Delsarte–Yudin bounds for 44 axes on ℝP⁷ with the Coulomb repulsion 1/r

N = 44 undirected axes in ℝ⁸ act as classical particles. Two at an angle θ have the distance r = sin θ. The energy E sums 1/r over all 946 pairs, and E₀ is its minimum.

Bounds are rounded outwards (lower ones down, upper ones up). Gaps come from the printed bounds, and shares of the gap are rounded so that they add up.

With t = cos²θ, a pair has f(t) = 1/(1 − t)^(1/2). The zonal polynomials of ℝP⁷ are P₁ = (8t − 1)/7, P₂ = (40t² − 20t + 1)/21, P₃ = (896t³ − 840t² + 180t − 5)/231, P₄ = (3840t⁴ − 5376t³ + 2240t² − 280t + 5)/429, … By the addition theorem, each structure factor S_k = 1 + (1/22) Σ_pairs P_k(t) is a sum of squares. For h = Σ c_k P_k,
E = 968 c₀ − 22 h(1) + Σ_pairs (f − h) + 22 Σ_(k≥1) c_k S_k,
so E₀ ≥ 968 c₀ − 22 h(1) if h ≤ f and c₁, c₂, … ≥ 0.

Where should h touch f? The uniform moments are ⟨t^j⟩ = 1/8, 3/80, 1/64, … If S₁ to S_m vanished, a particle's 43 partners would have Σ t^j = 44⟨t^j⟩ − 1 = 9/2, 13/20, −5/16, … up to j = m. Rule m, the Gauss or Radau quadrature for these sums, puts w partners at each root t of a polynomial. As f's derivatives are nonnegative, its Hermite interpolant there is an h ≤ f. Each has c_k ≥ 0, and proves E₀ ≥ 22 Σ w f. The last column is the rule's own 1 + Σ w P_(m+1)(t), which no real configuration can make negative. All entries are calculated from the unrounded t and w.
m | polynomial | t (w) | f(t) | lower bound | S_(m+1)
1 | 86t − 9 | 0.105 (43) | 1.057 | 999.75 | −0.34
2 | t(90t − 13) | 0 (11.85), 0.144 (31.15) | 1.000, 1.081 | 1001.601 | 1.6
At m = 3, 80t² + 170t − 19 has a root outside (0, 1). Rule 2 has S₄ = 0.90, S₅ = 0.85, S₆ = 1.2, S₇ = 0.85, S₈ = 1.1, and nothing negative up to k = 14, so by duality those degrees add nothing.

For an explicit h of degree 2, round the nodes to 0, 0.15, 0.15 (doubled where h is tangent). Calculated unrounded and shown to 6 decimals, f's divided differences are
order 0: 1, 1.084652, 1.084652
order 1: 0.564349, 0.638031
order 2: 0.491214
h = 1 + 0.564349t + 0.491214t(t − 0.15)
= 1 + 0.490666t + 0.491214t²
= 1.079754 + 0.644239 P₁ + 0.257888 P₂.
Here f − h = t(t − 0.15)² f⁽³⁾(ξ)/6 ≥ 0, h(1) = 1.981881 and E₀ ≥ 1001.60.

The best of 1000 numerical descents has, numerically, 44 inequivalent sites, with t from 6×10⁻⁸ to 0.252. Its verified energy gives 1001.601 ≤ E₀ ≤ 1001.723. Random positions average 1027.83, so the correlation energy (the amount that the upper bound saves) is 26.11. Relative to the correlation energy, the gap is 7.6% at degree 1 and 0.47% at 2.

Of the remaining gap of 0.122, Σ (f − h) supplies 81.6% (all shares are uncertified, and from unrounded values). Here the trial's pairs are assigned to the relaxed optimum's nearest shell in t:
r | partners, relaxed | partners, trial | share of gap
0.925 | 31.2 | 28.18 | 49.9%
1.000 | 11.8 | 14.82 | 31.7%
The S_k supply 18.4%. Forbidding P_k at degree 2 adds the last column to the relative gap. A 0 means zero within the solvers' tolerance.
k | c_k | relaxed S_k | trial S_k | share of gap | loss
1 | 0.643 | 0 | 8.7×10⁻⁵ | 1.0% | 213%
2 | 0.255 | 0 | 0.0038 | 17.4% | 7.1%

No slack term can exceed the gap, so a ground state has every r ≥ 0.62 (by interval bounds on the last f − h; the trial's least is 0.865) and S₁ ≤ 0.122/(22c₁) ≤ 0.0087.